Five strictly correlated electrons in a row of three Gaussian dots

On a continuous line, the density ρ is a sum of normalized peaks, with weights 2 for exp(−2x²), 2.25 for exp(−(x − 3)²) and 0.75 for exp(−(x − 7)²). Pairs at distance d repel with w = 1/d − 1/√(d² + 16). V is the least mean repulsion of any plan, a joint distribution of the five positions with density ρ.

Bounds on the repulsion are rounded outwards (lower ones down, upper ones up), but the terms of a sum to the nearest. Gaps come from the printed numbers.

Let N(x) be the mean number to the left of x. For falling, convex w, Seidl's plan is optimal (Colombo, De Pascale and Di Marino): draw t uniformly from (0, 1), and put the electrons where N(x) = t, t + 1, t + 2, t + 3 and t + 4. It keeps the count in every interval as steady as whole numbers allow. Here the electrons' territories meet at x = 0.00, 1.23, 2.90 and 3.86.

To bound its energy, cut t into K equal slices. Since w is convex, a pair's mean repulsion in a slice is at least w at its mean distance (Jensen), and at most the chord of w there, drawn across all distances that the positions' ranges allow (w at the least, if they are unbounded). For K = 5, with the chords from unrounded positions:
t | ranges of the positions | mean positions | repulsion ≥ | ≤
0 to 0.2 | −∞ to −0.64, 0.00 to 0.13, 1.23 to 2.05, 2.90 to 3.06, 3.86 to 4.42 | −0.88, 0.06, 1.75, 2.98, 4.09 | 0.820 + 0.171 + 0.079 + 0.044 + 0.361 + 0.141 + 0.072 + 0.574 + 0.212 + 0.660 ≥ 3.13 | 4.11
0.2 to 0.4 | −0.64 to −0.42, 0.13 to 0.26, 2.05 to 2.35, 3.06 to 3.22, 4.42 to 6.40 | −0.522, 0.193, 2.209, 3.139, 5.679 | 1.153 + 0.160 + 0.089 + 0.026 + 0.273 + 0.138 + 0.035 + 0.832 + 0.099 + 0.183 ≥ 2.98 | 3.31
0.4 to 0.6 | −0.42 to −0.26, 0.26 to 0.42, 2.35 to 2.56, 3.22 to 3.39, 6.40 to 6.94 | −0.339, 0.338, 2.457, 3.305, 6.688 | 1.231 + 0.153 + 0.090 + 0.019 + 0.251 + 0.136 + 0.024 + 0.935 + 0.065 + 0.105 ≥ 3.00 | 3.17
0.6 to 0.8 | −0.26 to −0.13, 0.42 to 0.64, 2.56 to 2.74, 3.39 to 3.60, 6.94 to 7.44 | −0.193, 0.522, 2.651, 3.491, 7.183 | 1.153 + 0.148 + 0.088 + 0.016 + 0.249 + 0.136 + 0.021 + 0.946 + 0.055 + 0.087 ≥ 2.89 | 3.07
0.8 to 1 | −0.13 to 0.00, 0.64 to 1.23, 2.74 to 2.90, 3.60 to 3.86, 7.44 to ∞ | −0.063, 0.851, 2.820, 3.720, 7.871 | 0.850 + 0.144 + 0.083 + 0.013 + 0.284 + 0.145 + 0.019 + 0.867 + 0.043 + 0.067 ≥ 2.51 | 2.82

Averaging over the slices, with the last upper bound standing for V in gap/V:
K | V ≥ | V ≤ | gap/V | time
1 | 2.74 | no bound | – | 0.02 s
2 | 2.80 | 5.38 | 88% | 0.03 s
5 | 2.902 | 3.296 | 13% | 0.06 s
20 | 2.934 | 2.966 | 1.1% | 0.2 s
100 | 2.93667 | 2.93878 | 0.072% | 0.9 s
500 | 2.936840 | 2.937037 | 0.0067% | 4 s

The dual certificate is the Kantorovich potential u, whose slope at x is the leftward force from the other electrons when one is at x. With u(−∞) = 0, uncertified and from unrounded positions:
x | ρ | N(x) | the others | u′ | u
−1 | 0.22 | 0.046 | 0.0, 1.6, 2.9, 3.9 | 1.12 | 1.10
0 | 1.6 | 1.000 | −2.1, 1.2, 2.9, 3.9 | 0.58 | 2.92
1 | 0.24 | 1.960 | 0.0, 2.9, 3.8, 8.1 | −0.56 | 1.61
2 | 0.47 | 2.177 | −0.7, 0.1, 3.0, 4.3 | 0.70 | 1.68
3 | 1.3 | 3.125 | −0.8, 0.1, 1.9, 4.1 | −0.14 | 2.58
4 | 0.47 | 4.073 | −0.9, 0.0, 1.7, 3.0 | −1.14 | 1.31
5 | 0.031 | 4.246 | −0.6, 0.2, 2.1, 3.1 | −0.39 | 0.61
6 | 0.16 | 4.309 | −0.5, 0.2, 2.2, 3.1 | −0.17 | 0.35
7 | 0.42 | 4.625 | −0.2, 0.4, 2.6, 3.4 | −0.10 | 0.22
8 | 0.16 | 4.941 | 0.0, 0.9, 2.9, 3.8 | −0.06 | 0.14

Moving the peaks, with their shapes fixed (K = 200):
centres | V ≥ | V ≤
0, 1.5, 3.5 | 5.4629 | 5.4640
0, 2.25, 5.25 | 3.66764 | 3.66842
0, 4.5, 10.5 | 2.4142 | 2.4154
0, 6, 14 | 2.2425 | 2.2438